The transverse-field Ising model on a ring of 11 with second-neighbour bonds, at Γ = 1.5

With Pauli matrices on 11 sites, H = C − Γ Σ Xᵢ and C = Σ J ZᵢZⱼ over 22 bonds:
J = 1 on 1–2, 1–11, 2–3, 3–4, 4–5, 5–6, 6–7, 7–8, 8–9, 9–10, 10–11
J = −1 on 1–3, 1–10, 2–4, 2–11, 3–5, 4–6, 5–7, 6–8, 7–9, 8–10, 9–11
Bound the lowest energy E₀.

Bounds are rounded outwards (lower ones down, upper ones up), and the values g(b) are rounded down before they are summed. Errors come from the printed bounds.

C is least, −16, in 22 configurations, such as {1,3,5,7,9} down, which frustrates 1–10, 9–11, 10–11. So −16 − 11×1.5 = −32.5 ≤ E₀ ≤ −16.5, the energy with every X = 1. Give each site half of its bonds' energy, of size at most ½Σ|J|. Xᵢ anticommutes with that, so E₀ ≥ −11×√(1.5² + 2²) ≥ −27.500. That ignores frustration. Sharing out only 0.8C, and bounding the rest by C's minimum, E₀ ≥ −0.2×16 − 11×√(1.5² + 1.6²) ≥ −27.325.

No off-diagonal element is positive, so E₀ ≥ min Hψ/ψ over configurations, for any ψ > 0 (Barta). Take ψ = r^(C/2) with r = 0.722. If flipping site i raises C by 2bᵢ, then Hψ/ψ = Σ g(bᵢ) with g(b) = −b/2 − 1.5×0.722ᵇ, which is at least −2.408 at b = 4, −1.782 at 2, −1.5 at 0, −1.878 at −2, −3.521 at −4. The worst configuration at each value of C:
C | configurations | down spins of the worst | Hψ/ψ
−16 | 22 | {1,3,5,7,9} | 7g(4) + 2g(2) + 2g(0) ≥ −23.42
−12 | 22 | {1,3,5,7} | 5g(4) + 4g(2) + 2g(−2) ≥ −22.924
−8 | 176 | {1,2,4,6,8} | 4g(4) + 3g(2) + 2g(0) + g(−2) + g(−4) ≥ −23.377
−4 | 396 | {1,2,3,5,7} | 2g(4) + 4g(2) + 2g(0) + 2g(−2) + g(−4) ≥ −22.221
0 | 662 | {1,2,6,8} | g(4) + 4g(2) + 2g(0) + 2g(−2) + 2g(−4) ≥ −23.334
4 | 638 | {1,2,3,7} | 2g(2) + 5g(0) + 2g(−2) + 2g(−4) ≥ −21.862
8 | 132 | {1,2,3,7,8} | 6g(0) + 2g(−2) + 3g(−4) ≥ −23.319
So Barta's bound is E₀ ≥ −23.42.

The eigenvector certifies −22.70067 ≤ E₀ ≤ −22.70066. It has mean X ≈ 0.61, and weight ≈ 0.57 on the 22 minima of C. Optimized Barta and Rayleigh bounds, with sizes counted after symmetry, and errors from that upper end relative to the 6.20066 that it gains below −16.5:
  log ψ ∝ C (1 parameter): −23.402 (11%) and −22.572 (2.1%)
  a weight per bond (2 parameters): −23.273 (9.2%) and −22.573 (2.1%)
  + ZᵢZⱼ at distance 2 (4 parameters): −22.918 (3.5%) and −22.670 (0.49%)
  + all ZᵢZⱼ (5 parameters): −22.905 (3.3%) and −22.670 (0.49%)
  + any function of each bᵢ (7 parameters): −22.776 (1.2%) and −22.6969 (0.061%)
Minimizing ⟨H⟩ subject only to ⟨O†O⟩ ≥ 0 needs no enumeration. It gives −24.047 (22%; 16 moments) with O spanned by 1 and single Paulis, −24.047 (22%; 37 moments) with bond ZZ too and −23.270 (9.2%; 249 moments, 0.7 s) with all bond strings.

The two simple lower bounds at other fields, each retuned, with wC shared out among the sites and the rest bounded by C's minimum:
Γ | w | anticommutation ≥ | r | Barta ≥ | E₀ ≤
0.25 | 0.15 | −17.90 | 0.44 | −16.67 | −16.61
1 | 0.55 | −23.56 | 0.647 | −20.07 | −19.69
3 | 1 | −39.67 | 0.8394 | −36.66 | −35.54
10 | 1 | −112.18 | 0.9498 | −111.04 | −110.59